Consistent marginals for the spin-3/2 Heisenberg bond-alternating chain with biquadratic exchange

Each cell n ∈ ℤ has spins aₙ and bₙ of length 3/2 (ħ = 1), and

H = Σₙ [aₙ·bₙ + 0.25 bₙ·aₙ₊₁ + 0.2 (aₙ·bₙ)² + 0.05 (bₙ·aₙ₊₁)²].

Bound the ground-state energy per cell, e, by requiring a cluster's density matrix to look translation invariant.

Gaps and percentages come from the printed, rounded numbers, unless stated otherwise.

On the consecutive sites a₁, b₁, a₂, b₂, a₃ (written a₁…a₃), sharing each term equally among its copies gives

K = (1/2) (a₁·b₁ + a₂·b₂) + (1/8) (b₁·a₂ + b₂·a₃) + (1/10) [(a₁·b₁)² + (a₂·b₂)²] + (1/40) [(b₁·a₂)² + (b₂·a₃)²],

whose translates add up to H. The lowest sectors of K begin at −1.39673 for total spin ½ (20 multiplets), −1.386 for 3/2 (34) and −1.296 for 5/2 (36). So e ≥ −1.3968 (bounds are verified and rounded outwards). Averaged over translations, the true state has the same reduced density matrix (marginal) on a₁b₁a₂ and a₂b₂a₃, and minimizing ⟨K⟩ under that condition raises the bound to −1.3794. To see what matters, each row below requires one more operator to have the same mean on all its copies in the cluster. Each was picked for its gain and simplicity, from up to 13 tried at that step.

operator | copies' means in the previous optimal density matrix | e ≥ | part of the full gain so far | lost if only this row is dropped (from unrounded values)
bₙ·aₙ₊₁ | −1.70, −2.52 | −1.3875 | 53% | 21%
(aₙ·bₙ)² | 8.60, 9.12 | −1.3854 | 66% | 3%
(aₙ·aₙ₊₁)³ | 4.07, 3.41 | −1.3840 | 74% | 19%
{bₙ·aₙ, aₙ·aₙ₊₁} (anticommutator) | −4.37, −5.66 | −1.3835 | 76% | 3%
{aₙ·aₙ₊₁, aₙ₊₁·bₙ} (anticommutator) | −7.67, −7.23 | −1.3807 | 93% | 0.8%
(bₙ·aₙ₊₁)² | 6.23, 6.14 | −1.3803 | 95% | 4%
aₙ·bₙ | −2.985, −2.980 | −1.3799 | 97% | 2%

The multipliers of these conditions add terms that cancel between translates. Rounded, they give the certificate

K′ = 0.322 a₁·b₁ + 0.678 a₂·b₂ + 0.224 b₁·a₂ + 0.026 b₂·a₃ + 0.063 (a₁·b₁)² + 0.137 (a₂·b₂)² + 0.035 (b₁·a₂)² + 0.015 (b₂·a₃)² + 0.01 (a₁·a₂)³ − 0.01 (a₂·a₃)³ + 0.008 {b₁·a₁, a₁·a₂} − 0.008 {b₂·a₂, a₂·a₃} − 0.004 {a₁·a₂, a₂·b₁} + 0.004 {a₂·a₃, a₃·b₂}.

The lowest sectors of K′ begin at −1.37958 for total spin ½, −1.38014 for 3/2 and −1.379 for 5/2. So e ≥ −1.3802. The last row's −1.3799 uses the multipliers before rounding, and the full −1.3794 uses all the conditions, in separate certificates.

Matrix-product states of bond dimension χ give e ≤ −1.302 (χ = 2), −1.364 (χ = 4), −1.3775 (χ = 8), −1.37807 (χ = 16) and −1.37816 (χ = 32). The best product state found has −0.98438, so the correlation energy is about 0.39378. The table's three lower bounds impose no condition, equal means for the terms of H, and equal marginals. The gap from the third to −1.37816 is given relative to the correlation energy.

best cluster tried of each length | states | no condition | terms of H | marginals | gap | time
a₁b₁a₂ | 64 | −1.443 | −1.443 | −1.443 | 16% | 0.07 s
a₁…b₂ | 256 | −1.392 | −1.392 | −1.392 | 3.5% | 0.1 s
a₁…a₃ | 1024 | −1.3968 | −1.3852 | −1.3794 | 0.31% | 0.6 s
b₁…a₄ | 4096 | −1.3859 | −1.3833 | −1.37880 | 0.16% | 1 s

Hence −1.37880 ≤ e ≤ −1.37816. The lower bound comes from the marginals on b₁…a₄, by a separate certificate that is not printed. On b₁…a₄, operators outside H close 88% of the gap left at −1.3833.

uncertified mean | optimum on 5 spins | on 6 | trial state
aₙ·bₙ | −2.984 | −2.982 | −3.002
bₙ·aₙ₊₁ | −2.082 | −2.110 | −2.128
(aₙ·bₙ)² | 9.143 | 9.133 | 9.253
(bₙ·aₙ₊₁)² | 5.928 | 6.070 | 6.106
(aₙ·aₙ₊₁)³ | 4.285 | 4.440 | 4.621
{bₙ·aₙ, aₙ·aₙ₊₁} | −5.812 | −6.011 | −6.281
{aₙ·aₙ₊₁, aₙ₊₁·bₙ} | −7.367 | −7.539 | −7.753

The optimum has entropy 2.67 bits on a₁…a₃ but 2.80 on a₁b₁a₂, a drop that no translation-invariant state can have. On b₁…a₄ the drop is 3.2 bits.

With coefficient g on O = (bₙ·aₙ₊₁)², equal marginals within b₁…a₄ and freshly optimized trial states with χ ≤ 16 give:

g | e ≥ | e ≤ | product state | gap | ⟨O⟩ at the optimum | in the trial state
0.025 | −1.573 | −1.557 | −1.167 | 4.1% | 8.896 | 8.137
0.05 | −1.37880 | −1.37806 | −0.98438 | 0.19% | 6.070 | 6.114
0.075 | −1.272 | −1.250 | −0.802 | 4.9% | 3.139 | 4.195
0.1 | −1.203 | −1.161 | −0.619 | 7.7% | 2.532 | 3.112
0.15 | −1.087 | −1.029 | −0.330 | 8.3% | 2.176 | 2.360